Slowest relaxation of a stirred mixture of 3 species

N particles react by
A + B ⇌ A + C, k = 1 forward, 1 back
A + C ⇌ 2B, k = 2 forward, 1 back
2B ⇌ 2C, k = 1 forward, 1 back
at rates k·nn′/N, or k·n(n − 1)/N for like reactants. Bound the master equation's least nonzero decay rate Δ, over all compositions, as N → ∞.

All bounds are rounded outwards (lower ones down, upper ones up). The percentage width comes from the printed bounds.

Write dp/dt = −Hp/N. Detailed balance holds at A:B:C = 1:2:2, so H is similar to a sum of positive terms hᵢⱼ, one for each pair of particles. Two particles: H = [[1,−1,0,0], [−1,3,−2,0], [0,−2,4,−2], [0,0,−2,2]] on AB,AC,BB,CC; and H = 0 on any other pair. So a pair term has norm at most 25/4.

Upper bounds. The fractions obey a′ = −2ac + b², b′ = −ab + 5ac − 4b² + 2c², c′ = ab − 3ac + 3b² − 2c². Near an equilibrium, linear observables are eigenfunctions up to an error of order 1/√N, so each nonzero eigenvalue x of the linearized dynamics is at least Δ. Among the species present, its matrix is minus the Jacobian. For absent species it is instead minus the rate matrix of one such particle in that background, which counts as lost when a reaction leaves two of them. For example, by composition A:B:C,
1:0:0 has [[0,0,0], [0,1,−1], [0,−1,3]], x(x² − 4x + 2) = 0, so Δ ≤ 2 − √2 ≤ 0.5858.
1:2:2 has [[4,−4,2], [−8,17,−13], [4,−13,11]]/5, x(5x² − 32x + 18) = 0, so Δ ≤ (16 − √166)/5 ≤ 0.6232.

Lower bounds. H² sums products of pair terms that coincide (≥ 0), share one particle (T) or are disjoint (R ≥ 0). If T + tR ≥ κH for n particles and some fixed t, averaging over the n-subsets of N particles gives T + tR(n − 3)/(N − 3) ≥ κH(N − 2)/(n − 2). For large N the left side is at most H², so Δ ≥ κ/(n − 2). For n = 3, κ is the least generalized eigenvalue away from the zero mode. On the class of connected states on which H acts:
AAB,AAC,ABB,ABC,ACC,BBB,BBC,BCC,CCC: H = [[2,−2,0,0,0,0,0,0,0], [−2,6,−2,0,0,0,0,0,0], [0,−4,6,−1,−2,0,0,0,0], [0,0,−2,4,−2,−6,0,0,0], [0,0,−2,−1,8,0,−2,0,0], [0,0,0,−2,0,12,0,−2,0], [0,0,0,0,−4,0,4,0,−6], [0,0,0,0,0,−6,0,2,0], [0,0,0,0,0,0,−2,0,6]], T = [[4,−8,2,0,0,0,0,0,0], [−8,20,−10,2,0,0,0,0,0], [4,−20,22,−4,−14,0,4,0,0], [0,8,−8,16,−12,−54,2,8,0], [0,0,−14,−6,42,6,−10,0,0], [0,0,0,−18,4,96,0,−16,0], [0,0,8,2,−20,0,12,0,−24], [0,0,0,8,0,−48,0,8,0], [0,0,0,0,0,0,−8,0,24]], (κ − 4)(3κ⁷ − 56κ⁶ + 346κ⁵ − 728κ⁴ − 116κ³ + 1208κ² + 40κ − 96) = 0, κ = −1.023
That proves nothing.

Lower bounds on Δ as n grows. Knabe's version uses only the n-particle gap ε and the pair term's norm, and the other columns are κ/(n − 2):
n | largest matrix | gap ε of H ≥ | Knabe (ε − 25/4)/(n − 2) | t = 0 | t = 1 | t = 100 | seconds
3 | 9 | 0.6933 | none | fails (≈ −1.0) | fails (≈ −1.0) | fails (≈ −1.0) | 0.01
4 | 14 | 1.232 | none | fails (≈ −0.42) | 0.0424 | 0.266 | 0.01
5 | 20 | 1.608 | none | 0.0122 | 0.167 | 0.542 | 0.02
7 | 35 | 2.556 | none | 0.0991 | 0.287 | 0.5769 | 0.02
10 | 65 | 4.345 | none | 0.139 | 0.395 | 0.5820 | 0.03
15 | 135 | 7.397 | 0.0882 | 0.165 | 0.468 | 0.5836 | 0.08
25 | 350 | 13.27 | 0.305 | 0.184 | 0.515 | 0.5846 | 0.7

So 0.5846 ≤ Δ ≤ 0.5858, a width of 0.20% of the upper bound. A worst state (uncertified) at n = 25, t = 100 has mean composition 96:3:1%, against 100:0:0% for the best equilibrium above.